Barta's bound for the Heisenberg model on a 17-site fragment of the honeycomb lattice

For 17 spins 1/2, H = Σ Sᵢ·Sⱼ over 19 bonds: 1–4, 2–5, 3–4, 3–6, 4–7, 5–6, 5–8, 6–9, 7–10, 8–11, 9–10, 9–12, 10–13, 11–12, 11–14, 12–15, 13–16, 15–16, 16–17. Bound the lowest energy E with total Sᶻ = 1/2, and the step from E to the lowest energy with Sᶻ = 3/2.

Bounds are rounded outwards (lower ones down, upper ones up) unless marked “about”. Errors and the step's range come from the printed bounds.

Rotating the sublattice {2,4,6,8,10,12,14,16} by π about z (Marshall) makes every exchange element −1/2, so E ≥ min Hψ/ψ for any ψ > 0 on the 24,310 configurations with 8 spins down. By Lieb–Mattis the ground state has spin (9 − 8)/2 = 1/2, so E is its energy. If a counts antiparallel bonds, ψ = 1 has Hψ/ψ = 4.75 − a. As a is at most 19 and averages 19×2×8×9/(17×16) = 171/17, −14.25 ≤ E ≤ −5.308.

Take ψ = tᵃ with t = 1.37. Exchanging an antiparallel bond's spins adds −½t^(the change in a) to the diagonal energy. The worst configuration at each a:
a | configurations | down spins of the worst | Hψ/ψ
19 | 1 | {2,4,6,8,10,12,14,16} | −4.75 − ½(4t⁻² + 10t⁻³ + 5t⁻⁴) ≥ −8.470
18 | 2 | {1,3,5,7,9,11,13,15} | −4.25 − ½(2t⁻¹ + 3t⁻² + 8t⁻³ + 5t⁻⁴) ≥ −8.045
17 | 16 | {2,4,6,8,10,11,12,16} | −3.75 − ½(t² + 2t⁻¹ + 4t⁻² + 7t⁻³ + 3t⁻⁴) ≥ −8.271
16 | 75 | {2,3,4,8,10,12,14,16} | −3.25 − ½(t³ + 2 + 2t⁻¹ + 4t⁻² + 6t⁻³ + t⁻⁴) ≥ −8.640
15 | 271 | {2,4,6,8,9,10,14,16} | −2.75 − ½(t⁴ + 1 + 5t⁻¹ + 4t⁻² + 4t⁻³) ≥ −8.680
14 | 809 | {1,5,6,7,11,12,13,16} | −2.25 − ½(2t + 6 + 6t⁻¹) ≥ −8.810
13 | 1823 | {2,3,4,8,10,14,15,16} | −1.75 − ½(2t³ + 5 + 4t⁻¹ + 2t⁻³) ≥ −8.671
12 | 3098 | {1,5,6,7,9,14,15,16} | −1.25 − ½(t³ + t² + 3t + 5 + 2t⁻¹) ≥ −8.760
11 | 4116 | {2,3,4,8,11,12,13,16} | −0.75 − ½(2t³ + 2t² + 2t + 3 + 2t⁻¹) ≥ −8.799
10 | 4445 | {2,3,4,7,11,12,13,15} | −0.25 − ½(t⁴ + t³ + 2t² + 3t + 1 + 2t⁻¹) ≥ −8.459
9 | 3936 | {1,5,6,9,10,13,14,16} | 0.25 − ½(t⁴ + 2t³ + 2t² + 2t + 2) ≥ −8.330
8 | 2952 | {1,2,8…13} | 0.75 − ½(t⁴ + 3t³ + 2t² + t + 1) ≥ −7.931
7 | 1717 | {1,2,5,6,9,10,13,14} | 1.25 − ½(t⁴ + 4t³ + 2t²) ≥ −7.531
6 | 775 | {3,4,7,8,10,11,13,14} | 1.75 − ½(2t⁴ + 3t³ + t²) ≥ −6.569
5 | 213 | {2,5,7,8,10,11,13,14} | 2.25 − ½(3t⁴ + 2t³) ≥ −5.606
4 | 54 | {1,2,4,5,7,8,11,14} | 2.75 − ½(2t⁴ + 2t³) ≥ −3.345
3 | 7 | {1,3,4,6,7,9,10,13} | 3.25 − ½(2t⁴ + t³) ≥ −1.559
So E ≥ −8.810. Raising t worsens the row a = 11, and lowering it a = 14. Numerically, those values of a hold 4.9% and 18% of the true state's weight.

For comparison, H is the sum of the stars of 1, 2 and 3 bonds around {2,4,6,8,10,12,14,16}, with the minima −(1 + 2)/4, −(2 + 2)/4 and −(3 + 2)/4, so E ≥ −2×0.75 − 1 − 5×1.25 = −8.75.

The eigenvector certifies −7.54876 ≤ E ≤ −7.54875. Barta's and Rayleigh's bounds, each optimized, with parameters counted after symmetry and errors relative to that upper end:
  tᵃ (1 parameter): −8.810 (17%) and −7.253 (3.9%)
  a factor per bond and site (19 parameters, 0.1 s): −8.247 (9.2%) and −7.364 (2.4%)
  + pairs at distance 2 (35 parameters, 0.3 s): −8.127 (7.7%) and −7.432 (1.5%)
  + all pairs (72 parameters, 2 s): −7.890 (4.5%) and −7.480 (0.91%)
Rayleigh's best t is about 1.546, and at its unrounded value Barta's bound is about −11.4.

With 7 spins down, such functions give [−7.783, −7.362]. So by them alone the step lies between −7.783 + 7.48 = −0.303 and −7.362 + 7.89 = 0.528, which doesn't even show its sign. That sector's eigenvector certifies [−7.42659, −7.42658], and the two eigenvectors narrow the difference to [0.12216, 0.12218].